Stretching zero-point energy of trifluoromethyl azide

Consider the 6 bonds of trifluoromethyl azide (SMILES [N-]=[N+]=NC(F)(F)F), leaving out all other motion: 1 is C–F (1.343 Å, a = 2.12 Å⁻¹); 2 is C–F (1.323 Å, a = 2.11 Å⁻¹); 3 is C–F (1.343 Å, a = 2.12 Å⁻¹); 4 is C–N (1.426 Å, a = 2.05 Å⁻¹); 5 is N–N (1.237 Å, a = 2.58 Å⁻¹); 6 is N–N (1.130 Å, a = 2.44 Å⁻¹). With Δrᵢ a bond's extension and aᵢ its Morse parameter, let xᵢ = aᵢΔrᵢ ∈ ℝ, pᵢ = −i∂/∂xᵢ and yᵢ = 1 − exp(−xᵢ). Wilson's kinetic matrix and B3LYP/def2-SVP force constants, rounded and without couplings under 0.4%, give symmetric matrices g and f. In cm⁻¹, H = p·gp + y·fy, with

p·gp = 10.3(p₁² + p₃²) + 10.2p₂² + 11p₄² + 16p₅² + 14.3p₆² − 4(p₁p₂ + p₂p₃) − 3.7p₁p₃ − 4.6(p₁p₄ + p₃p₄) − 3.8p₂p₄ − 5.7p₄p₅ − 15p₅p₆,
y·fy = 34500(y₁² + y₃²) + 39600y₂² + 33200y₄² + 42600y₅² + 86700y₆² + 9200(y₁y₂ + y₂y₃) + 9100y₁y₃ + 8600y₁y₄ − 1600(y₁y₅ + y₃y₅) + 1700(y₁y₆ + y₃y₆) + 8500y₂y₄ + 550y₂y₅ + 8700y₃y₄ + 2500y₄y₅ − 4100y₄y₆ + 9400y₅y₆.

Bound its lowest eigenvalue E. All claims are about this model, not about experiment.

Bounds, including any figure marked "at least", are rounded outwards (lower ones down, upper ones up); within lower bounds, ε and d·η/2 are rounded up, and the bonds' energies down. The percentages below come from the printed numbers.

Uncoupled, each bond would be a Morse oscillator with energy √(gᵢᵢfᵢᵢ) − gᵢᵢ/4, in all 593.537 + 632.997 + 593.537 + 601.568 + 821.591 + 1109.893 = 4353.123. Since |2gᵢⱼpᵢpⱼ| ≤ ε(gᵢᵢpᵢ² + gⱼⱼpⱼ²) for ε = |gᵢⱼ|/√(gᵢᵢgⱼⱼ), and likewise for f, paying for the cross terms leaves the shares (0.407, 0.428, 0.407, 0.171, 0.289, 0.504) of the gᵢᵢ and (0.578, 0.625, 0.577, 0.552, 0.839, 0.851) of the fᵢᵢ. So E ≥ 288.07 + 327.61 + 287.82 + 185.19 + 405.37 + 727.41 = 2221.47, and with one quantum in bond 4 the next level is at least 2589.04.

Completing a square with any vector field F(x) gives p·gp ≥ div F − F·g⁻¹F. Take F = N(y − η) for a matrix N with diagonal d, so that div F = Σdᵢ(1 − yᵢ), and put η = f⁻¹d/2. What remains is a quadratic form, and

E ≥ tr N − d·η/2 whenever f − Nᵀg⁻¹N ⪰ 0.

For N = diag(430.4, 470.8, 430.6, 348.6, 470.6, 814.2) that matrix has the pivots 12000, 11800, 9930, 15800, 17000, 16.9, and E ≥ 2965.2 − 6.65. The choice N = √(gf) makes the matrix vanish. Its trace is half the sum of the harmonic frequencies 873.1, 1182.1, 1206.5, 1280.4, 1421.0, 2362.7, which before their rounding is at least 4162.84. It has d = (567.87, 610.36, 567.80, 567.70, 771.66, 1077.46) and η = (0.00596, 0.00559, 0.00595, 0.00632, 0.00842, 0.00579), whose unrounded values give d·η/2 ≤ 13.26.

From above, take the product of exp(−bᵢ(1 − mᵢ)xᵢ + bᵢyᵢ), with b = (57.87, 62.31, 57.87, 54.94, 51.6, 77.86) and means ⟨y⟩ = m = (0.00626, 0.00578, 0.00625, 0.00676, 0.00903, 0.00597). Its energy is 2170.85 (kinetic) + 2170.98 (variances) + 14.66 (m·fm). Ritz's method multiplies it by polynomials in y. Each distance below is to the best opposite bound, 4149.58 or 4150.37, relative to the anharmonic correction 13.26.

method | bound | distance | time
N diagonal | ≥ 2958.55 | 8990% | 40 ms
N on bonds that meet (22 entries) | ≥ 4043.7 | 804% | 40 ms
N full (36 entries) | ≥ 4149.58 | 6.0% | 20 ms
degree 0 (1 function) | ≤ 4356.5 | 1560% | 40 ms
degree 2 (28 functions) | ≤ 4175.2 | 193% | 50 ms
degree 4 (210 functions) | ≤ 4153.6 | 30% | 70 ms
degree 6 (924 functions) | ≤ 4150.8 | 9.2% | 80 ms
degree 8 (3003 functions) | ≤ 4150.37 | 6.0% | 200 ms

Temple's inequality cannot start, since 2589.04 is 1560 below the trial energy. So 4149.58 ≤ E ≤ 4150.37 for trifluoromethyl azide, and the uncoupled value is too high by at least 200.

Forcing some entries of N to zero, and maximizing its trace again, shows what the 5 kinds of pair with the largest |NᵢⱼNⱼᵢ| are worth; the loss is the fall in the lower bound. Couplings are relative to the geometric mean of the diagonal, and the correlation of the y's is the Ritz state's.

pairs | bonds | in g | in f | correlation | loss
(5,6) | N–N, N–N | −0.496 | 0.077 | −0.300 | 410
(4,5) | C–N, N–N | −0.215 | 0.033 | −0.140 | 88
(1,4) | C–F, C–N | −0.216 | 0.127 | −0.167 | 75
(3,4) | C–F, C–N | −0.216 | 0.129 | −0.167 | 74
(2,3) | C–F, C–F | −0.195 | 0.124 | −0.151 | 68

Gaps and ratios use the printed bounds unless stated. Intermediate decimals and uncertified values are each rounded from full precision. The final lower bound is that of the full N, kept to eight decimals.